Interstitial ordering on the honeycomb lattice, with V₁, V₃, W₁ and W₂

The infinite honeycomb lattice consists of the integer points (x, y) with x − y not divisible by 3, with metric R² = x² + xy + y². Each site has an occupation n = 0 or 1, and H = Σ V nᵢnⱼ + Σ W nᵢnⱼnₖ, counting each pair once, with couplings labelled by symmetry class. The particles model guest atoms in one gallery of prismatic sites, ignoring any lower symmetry of the host. W₁ acts on every image of the triangle (1,0), (2,0), (0,1) (3 per site). W₂ acts on every image of the right triangle (−1,0), (1,0), (0,1) (6 per site).

class | R² | example | pairs per site
1 | 1 | (1,0) to (0,1) | 3/2
3 | 4 | (−1,0) to (1,0) | 3/2

Bound the least energy per site E₀ at each filling θ from 0 to 1, for (V₁, V₃, W₁, W₂) = (20, 5, −3, 1), (4, −1, 1, −1), (5, −1, 1, −1) and (6, −1, 1, −1).

With spatial averages θ = ⟨n⟩, P = ⟨nᵢnⱼ⟩ and T = ⟨nᵢnⱼnₖ⟩, the energy per site is E = (3/2)V₁P₁ + (3/2)V₃P₃ + 3W₁T₁ + 6W₂T₂. An inequality that holds in every state of a small cluster can be averaged over all the cluster's symmetry images. That makes it a linear constraint on these moments in any configuration, periodic or not. Below, a, b, c, … are the values on a cluster's sites, in order, and brackets give the classes of their pairs. Coexisting domains of two structures attain the chord between their points (θ, E). Kanamori's method proves a chord to be E₀ by writing E minus the chord as a sum of nonnegative terms.

For (20, 5, −3, 1), E = 30P₁ + (15/2)P₃ − 9T₁ + 6T₂. A search of periodic cells suggests these structures, with moments (θ, P₁, P₃, T₁, T₂):
I: the empty lattice; (0, 0, 0, 0, 0); E = 0
II: particles only where x − y ≡ 1 mod 3 (2-site cell); (1/2, 0, 0, 0, 0); E = 0
III: the full lattice; (1, 1, 1, 1, 1); E = 69/2

On the triangle a (1,0), b (2,0), c (0,1) [ab, ac in class 1; abc in T₁], ⟨ab(1−c) + ac(1−b)⟩ = 2P₁ − 2T₁, so L₁ = P₁ − T₁ ≥ 0.
Chord I–II is exact, as E = 9L₁ + 21P₁ + (15/2)P₃ + 6T₂ ≥ 0.
On (−1,0), (1,0) [in class 3], L₂ = ⟨(1−a)(1−b)⟩ = 1 − 2θ + P₃ ≥ 0.
On (1,0), (0,1) [in class 1], L₃ = ⟨(1−a)(1−b)⟩ = 1 − 2θ + P₁ ≥ 0.
On the 4-site cluster a (1,0), b (2,0), c (0,1), d (0,2) [ab, ac, cd in class 1; bd in 3; abc, acd in T₁; abd, bcd in T₂], ⟨b(1−c)(1−d) + (1−a)(1−c)(1−d) + d(1−a)(1−b) + (1−a)(1−b)(1−c)⟩ = 2 − 4θ + 4P₁ − 2P₃ − 2T₁ + 2T₂, so L₄ = 1 − 2θ + 2P₁ − P₃ − T₁ + T₂ ≥ 0.
Chord II–III is exact, as E − (69θ − 69/2) = 3L₁ + (27/2)L₂ + 15L₃ + 6L₄ ≥ 0.

So at chemical potential μ the ground state has θ = 1/2 for 0 < μ < 69. A linear program at fixed θ also bounds E₀, starting from the range that the one-site moment leaves each term alone (Fréchet's inequalities). The table gives its bound at the θ of II as larger clusters are admitted, and the gap there, relative to the 9 by which II beats a random arrangement with the same θ, which has E = 9.

θ | 1/2 | gap
each term alone (Fréchet) | −9/2 | 50%
plus L on ≤ 3 sites | 0 | 0
plus L on ≤ 4 sites | 0 | 0

For (4, −1, 1, −1), E = 6P₁ − (3/2)P₃ + 3T₁ − 6T₂. The candidates are:
I: θ = 0, E = 0
IV: particles only where x + y ≡ 0 mod 2 (4-site cell); (1/2, 1/6, 1/2, 0, 1/6); E = −3/4
V: vacancies only at (0,1), (2,1), with periods (2,2), (−2,4) (8-site 2×2 cell); (3/4, 1/2, 3/4, 1/4, 1/2); E = −3/8
III: θ = 1, E = 3/2

On (−1,0), (1,0), (0,1) [bc in class 1; abc in T₂], L₅ = ⟨bc(1−a)⟩ = P₁ − T₂ ≥ 0.
On (−1,0), (1,0), (0,1) [bc in 1; ab in 3; abc in T₂], L₆ = ⟨b(1−a)(1−c)⟩ = θ − P₁ − P₃ + T₂ ≥ 0.
Chord I–IV is exact, as E + (3/2)θ = (15/2)L₅ + (3/2)L₆ + 3T₁ ≥ 0.
On the centred triangle a (1,−1), b (1,0), c (2,0), d (0,1) [ab, bc, bd in class 1; abc, abd, bcd in T₁], L₇ = ⟨abcd + b(1−a)(1−c)(1−d)⟩ = θ − 3P₁ + 3T₁ ≥ 0.
Chord IV–V is exact, as E − ((3/2)θ − 3/2) = (3/2)L₄ + (15/2)L₅ + (3/2)L₇ ≥ 0.
On the sites of L₁, L₈ = ⟨a(1−b)(1−c)⟩ = θ − 2P₁ + T₁ ≥ 0.
Chord V–III is exact, as E − ((15/2)θ − 6) = 6L₃ + (15/2)L₅ + (3/2)L₆ + 3L₈ ≥ 0.
So θ = 1/2 for −3/2 < μ < 3/2 and θ = 3/4 for 3/2 < μ < 15/2. At θ = 3/4 the linear program's bound, with Fréchet's inequalities always kept, drops from −3/8 to −15/8 without L₅. No other single L matters there.

For (5, −1, 1, −1), E = (15/2)P₁ − (3/2)P₃ + 3T₁ − 6T₂. The candidates are:
I: θ = 0, E = 0
VI: particles only at (0,1), (2,1), with periods (2,2), (−2,4) (8-site 2×2 cell); (1/4, 0, 1/4, 0, 0); E = −3/8
IV: θ = 1/2, E = −1/2
VII: vacancies only at (0,−1), (5,0), (0,1), (2,1), (1,3), (1,5), with periods (3,3), (−3,6) (18-site 3×3 cell); (2/3, 1/3, 5/9, 1/9, 1/3); E = 0
V: θ = 3/4, E = 3/8
III: θ = 1, E = 3

Chord I–VI is exact, as E + (3/2)θ = (15/2)L₅ + (3/2)L₆ + (3/2)P₁ + 3T₁ ≥ 0.
On a (1,0), b (2,0), c (−1,1), d (0,1), e (0,2) [ad, cd, de in 1; ac, ae, ce in a further class 2, with R² = 3; be in 3; abe, bde in T₂; acd, ade, cde in T₁], L₉ = ⟨ace(1−d) + 3abde + (1−a)(1−c)(1−d)(1−e) + 3e(1−a)(1−b)(1−d)⟩ = 1 − θ − 3P₃ + 6T₂ ≥ 0.
Chord VI–IV is exact, as E − (−(1/2)θ − 1/4) = (33/4)L₅ + (3/4)L₆ + (1/4)L₉ + 3T₁ ≥ 0.
On a (2,−2), b (0,−1), c (1,−1), d (3,−1), e (1,0), f (2,0), g (−1,1), k (0,1), l (2,1), m (0,2), add these lines, whose means follow the arrows:
  −2e → −2θ
  2(abc + dfl + gkm) + ace + bce + def + efl + egk + ekm → 12T₁
  −(acd + adf + bcg + bgk + flm + klm) → −6T₂
Over 2¹⁰ states the least sum is −2, so L₁₀ = 1 − θ + 6T₁ − 3T₂ ≥ 0.
Chord IV–VII is exact, as E − (3θ − 2) = (3/2)L₄ + 6L₅ + (1/2)L₇ + (1/2)L₁₀ ≥ 0.
Chord VII–V is exact, as E − ((9/2)θ − 3) = (3/2)L₃ + (3/2)L₄ + (15/2)L₅ + (3/2)L₇ ≥ 0.
Chord V–III is exact, as E − ((21/2)θ − 15/2) = (15/2)L₃ + (15/2)L₅ + (3/2)L₆ + 3L₈ ≥ 0.
So θ = 1/4 for −3/2 < μ < −1/2, θ = 1/2 for −1/2 < μ < 3, θ = 2/3 for 3 < μ < 9/2 and θ = 3/4 for 9/2 < μ < 21/2. At θ = 2/3 the linear program's bound drops from 0 to −1/6 without L₄, −5/3 without L₅ and −1/30 without L₇. No other single L matters there.

For (6, −1, 1, −1), E = 9P₁ − (3/2)P₃ + 3T₁ − 6T₂. The candidates are:
I: θ = 0, E = 0
VI: θ = 1/4, E = −3/8
IV: θ = 1/2, E = −1/4
VIII: vacancies only at (2,−2), (0,−1), (−2,0), (2,0), (4,0), (0,1), (5,1), (−2,2), (1,2), (3,2), (−1,3), (0,4), with periods (4,4), (−4,8) (32-site 4×4 cell); (5/8, 1/4, 7/16, 1/16, 1/4); E = 9/32
VII: θ = 2/3, E = 1/2
V: θ = 3/4, E = 9/8
III: θ = 1, E = 9/2

Chord I–VI is exact, as E + (3/2)θ = (15/2)L₅ + (3/2)L₆ + 3P₁ + 3T₁ ≥ 0.
Chord VI–IV is exact, as E − ((1/2)θ − 1/2) = 9L₅ + (1/2)L₉ + 3T₁ ≥ 0.
Chord IV–VIII is not proved: E − ((17/4)θ − 17/7) = (9/28)L₃ + (3/2)L₄ + (159/28)L₅ + (17/28)L₁₀ + (6/7)T₁ ≥ 0 falls 3/56 short, at moments (4/7, 1/7, 2/7, 0, 1/7) for which no structure was found.
Chord VIII–VII is exact, as E − ((21/4)θ − 3) = (3/4)L₃ + (3/2)L₄ + (21/4)L₅ + (3/4)L₁₀ ≥ 0.
Chord VII–V is exact, as E − ((15/2)θ − 9/2) = 3L₃ + (3/2)L₄ + (15/2)L₅ + (3/2)L₇ ≥ 0.
Chord V–III is exact, as E − ((27/2)θ − 9) = 9L₃ + (15/2)L₅ + (3/2)L₆ + 3L₈ ≥ 0.
So θ = 1/4 for −3/2 < μ < 1/2, θ = 2/3 for 21/4 < μ < 15/2 and θ = 3/4 for 15/2 < μ < 27/2. This leaves out the structures next to an unproved chord. At θ = 2/3 the linear program's bound drops from 1/2 to 1/3 without L₄ and −7/6 without L₅. No other single L matters there.

The searches whose results were kept took 0.9 s.